Free energy of the spin-½ Heisenberg antiferromagnet on the simple cubic lattice at T = 5

The infinite simple cubic lattice has a site at each integer (x,y,z). Bonds join sites that differ by (1,0,0), (0,1,0) or (0,0,1). Each site has Pauli matrices σ = (X, Y, Z), and H is the sum of σᵢ·σⱼ over bonds. Bound f = −T ln tr e^(−H/T) per site.

Bounds are rounded outwards (lower ones down, upper ones up). Gaps and their scale Δ come from the printed numbers, and Δ is rounded up.

Cover the lattice with copies of a tile of N sites. The product of their Gibbs states gives Nf ≤ −T ln tr e^(−H_tile/T) + ⟨cut bonds⟩ (Gibbs–Bogoliubov). For a lower bound, put bonds related by H's symmetries in one class, and divide each coupling in the tile by the share of its class that the tiles keep. H is then the mean of that tiling's symmetric images, and as f is concave in H, Nf is at least the scaled tile's free energy.

The tile 1 = (0,0,0), 2 = (0,0,1), repeated by (1,0,0), (0,1,0) and (0,0,2), has these levels.
total spin 0: −3
total spin 1: 1
The trace is e^(3/5) + 3e^(−1/5) ≈ 4.2783, and the cut bonds average zero, so f ≤ −3.6338. Scaling 1–2 by 6 makes the trace e^(18/5) + 3e^(−6/5) ≈ 37.502, so f ≥ −9.0610.

The tile 1 = (0,0,−1), 2 = (0,0,0), 3 = (0,0,1), repeated by (1,0,0), (0,1,0) and (0,0,3), has these levels.
total spin 1/2: −4, 0
total spin 3/2: 2
The trace is 2e^(4/5) + 2 + 4e^(−2/5) ≈ 9.132, so f ≤ −3.6863. Scaling 1–2, 2–3 by 9/2 makes the trace 2e^(18/5) + 2 + 4e^(−9/5) ≈ 75.858, so f ≥ −7.2148.

The tile 1 = (0,−1,−1), 2 = (0,0,−1), 3 = (0,−1,0), 4 = (0,0,0), repeated by (1,0,0), (0,2,0) and (0,0,2), has these levels.
total spin 0: −8, 0
total spin 1: −4, 0 (×2)
total spin 2: 4
The trace is e^(8/5) + 3e^(4/5) + 7 + 5e^(−4/5) ≈ 20.876, so f ≤ −3.7982. Scaling 1–2, 1–3, 2–4, 3–4 by 3 makes the trace e^(24/5) + 3e^(12/5) + 7 + 5e^(−12/5) ≈ 162.03, so f ≥ −6.3598.

The tile 1 = (0,−1,−1), 2 = (0,0,−1), 3 = (0,−1,0), 4 = (0,0,0), 5 = (0,−1,1), 6 = (0,0,1), repeated by (1,0,0), (0,2,0) and (0,0,3), has these levels.
total spin 0: the characteristic polynomial has the factor E³ + 15E² + 27E − 51, and the levels are −12.518, −5, −3.611, −1, 1.128
total spin 1: the characteristic polynomial has the factor E⁴ + 10E³ − 8E² − 138E + 7, and the levels are −9.241, −2 − √17, −5, −4.296, −3, 0.051, 1, −2 + √17, 3.486
total spin 2: −3, 1 (×2), 3, 5
total spin 3: 7
With them unrounded, the trace is e^(2.50) + 3e^(1.85) + 3e^(1.22) + 4e^(1) + 3e^(0.86) + … ≈ 101.469, so f ≤ −3.8497. Scaling 1–2, 1–3, 2–4, 3–4, 3–5, 4–6, 5–6 by 18/7 makes the trace e^(6.44) + 3e^(4.75) + 3e^(3.15) + 4e^(18/7) + 3e^(2.21) + … ≈ 1182, so f ≥ −5.8959.

These are the bounds from the most compact tiles found, with times that leave out that search.
N | bonds kept | f ≥ | f ≤ | time
2 | 1 of 6 | −9.0610 | −3.6338 | 0.01 s
3 | 2 of 9 | −7.2148 | −3.6863 | 0.01 s
4 | 4 of 12 | −6.3598 | −3.7982 | 0.01 s
6 | 7 of 18 | −5.8959 | −3.8497 | 0.02 s
7 | 9 of 21 | −5.6805 | −3.8877 | 0.03 s
8 | 12 of 24 | −5.4333 | −3.9603 | 0.04 s
11 | 17 of 33 | −5.3305 | −3.9705 | 0.7 s
12 | 20 of 36 | −5.2207 | −4.0113 | 2 s

Now order the sites by z, then y, then x. Give each a shield, a few earlier sites, and let h be its bonds to earlier sites. By strong subadditivity, f is at least the mean over sites of ⟨h⟩ − T[S(site and shield) − S(shield)]. Each term alone is at least −T ln λmax(R), where R is e^(−h/T) traced over the site.
(0,0,0) has the earlier neighbours (−1,0,0), (0,−1,0), (0,0,−1), and R has eigenvalues 2.139 (×4), 2.725 (×4). Its shield then grows by (1,−1,0), (0,1,−1), (1,0,−1).
So −5 ln(2.725) gives f ≥ −5.02. The Markov entropy decomposition instead minimizes that mean over density matrices that agree wherever their images under H's symmetries overlap, with shields grown to k sites. Its gap to the best tiling's f ≤ −4.0113 is given relative to Δ = 1.14, the most that the best lower bound lets f lie below −T ln 2.
k | unknown averages | f ≥ | gap/Δ | time
3 | 4 | −5.0119 | 88% | 0.09 s
4 | 22 | −4.7054 | 61% | 0.3 s
5 | 78 | −4.6532 | 56% | 2 s
6 | 265 | −4.5995 | 52% | 9 s

These are some uncertified averages in the density matrices that attain those bounds, with a dash where none of them holds the sites.
average | k = 3 | k = 4 | k = 6
⟨XX⟩ on (0,0,0), (1,0,0) | −0.332 | −0.308 | −0.278
⟨ZZ⟩ on (0,0,0), (1,−1,0) | 0.333 | 0.232 | 0.177
⟨ZZ⟩ on (−1,0,0), (1,−1,0) | – | −0.433 | −0.295
⟨ZZ⟩ on (0,0,−1), (1,−1,0) | – | −0.433 | −0.280

With translations as the only lattice symmetry, k = 5 gives −4.7441. For comparison, the high-temperature series −T ln 2 − (9/2)T⁻¹ − 3T⁻² + (27/4)T⁻³ is no bound. It is set beside the bounds on f here.
T | k = 5 ≥ | tiles ≤ | series
20 | −14.100 | −13.991 | −14.095
10 | −7.442 | −7.195 | −7.405
5 | −4.654 | −4.011 | −4.432
5/2 | −4.156 | −2.802 | −3.581
5/4 | −4.379 | −2.546 | −2.930